Two spinless fermions on a ring with a barrier

Two spinless fermions (ħ = m = 1) move in the continuum on a ring of circumference 4, with −2 ≤ x ≤ 2, in the potential v(x) = χ[−0.5, 0.5], where χ is 1 on its interval and 0 elsewhere. They have the Rydberg-dressed repulsion w(r) = 1/[1 + (r/2)⁶] along the chord r = (4/π)|sin(πΔx/4)|. E is the lowest level without flux. What does a flux Φ of half a quantum do?

Bounds, including those on w and one-particle levels, are rounded outwards (lower ones down, upper ones up). Tabulated gaps come from the printed numbers.

The lowest one-particle levels are:
Φ | orbital | free wavenumber | energy to first order in v | certified at least
0 | 1 | 0 | 0 + 0.250 | 0.175
0 | 2, 3 | ±(1/2)π | 1.234 + 0.250 ± 0.159 | 1.315, 1.675
0 | 4, 5 | ±π | 4.935 + 0.250 ± 0 | 5.174, 5.215
½ | 1, 2 | ±(1/4)π | 0.308 + 0.250 ± 0.225 | 0.330, 0.715
½ | 3, 4 | ±(3/4)π | 2.776 + 0.250 ± 0.075 | 2.938, 3.147
Dropping w gives E ≥ 0.175 + 1.315 = 1.490, and w ≥ w(4/π) ≥ 0.937 raises that to 2.427.

A preliminary trial state gives E ≤ 2.46. Bazley's inequality w ≥ P[P(w + c)⁻¹P]⁻¹P − c holds for any projection P and shift c > 0. If P keeps the orbital products with energy under the cutoff 2.46 + c, all others stay at or above 2.46, and a finite matrix gives the bound. For the orbitals (1,2) alone, ⟨w⟩ ≈ 0.980 − 0.015 ≈ 0.965 would become 1/0.33722 − 2 ≈ 0.965 at c = 2. The cutoff 4.46 keeps (1,2), (1,3) and (2,3), where 1/(w + 2) ≈ [[0.337, 0, 0.001], [0, 0.337, 0], [0.001, 0, 0.335]]. From unrounded entries and orbital energies, H becomes [[2.4563, 0, −0.0060], [0, 2.8179, 0], [−0.0060, 0, 3.9759]], which gives 2.456. The final trial state's main configurations in the first eight orbitals have these uncertified weights.
orbitals | energy | in that matrix's lowest state | in the final trial state
(1,2) | 0.175 + 1.315 = 1.490 | 1.0000 | 1.0000
all others | – | under 0.0005 | under 0.0005

Rayleigh–Ritz gives upper bounds, and gaps are relative to w's effect, 0.966.
c | cutoff | states | lower | upper | gap | time
2 | 4.46 | 3 | 2.45624 | 2.45640 | 0.017% | 50 ms
10 | 12.46 | 12 | 2.456306 | 2.456323 | 0.0018% | 40 ms
30 | 32.46 | 39 | 2.456307 | 2.456320 | 0.0013% | 40 ms
At the fixed cutoff 12.46, c = 0.5 gives 2.456279, c = 5 gives 2.456302, c = 10 gives 2.456306 and c = 11 gives only the omitted states' 12.46 − 11 = 1.46. Altogether 2.456307 ≤ E ≤ 2.456320. Even without w, the enclosures of the orbital energies would leave a gap of 1.2×10⁻⁵.

The same method encloses the other state.
state | bound without w | main orbitals and weight | lower | upper | minus E
lowest level at Φ = ½ | 1.045 | (1,2), over 99% | 2.011519 | 2.011538 | [−0.444801, −0.444769]
The flux lowers the ground state by between 0.444769 and 0.444801.

Other repulsions give:
w | ground state at Φ = 0 | at Φ = ½ | shift
0.1/[1 + (r/2)⁶] | [1.58741, 1.58744] | [1.14245, 1.14247] | [−0.44499, −0.44494]
0.25/[1 + (r/2)⁶] | [1.73224, 1.73226] | [1.28730, 1.28733] | [−0.44496, −0.44491]
0.5/[1 + (r/2)⁶] | [1.97361, 1.97363] | [1.52872, 1.52874] | [−0.44491, −0.44487]
1.5/[1 + (r/2)⁶] | [2.93895, 2.93897] | [2.49427, 2.49429] | [−0.44470, −0.44466]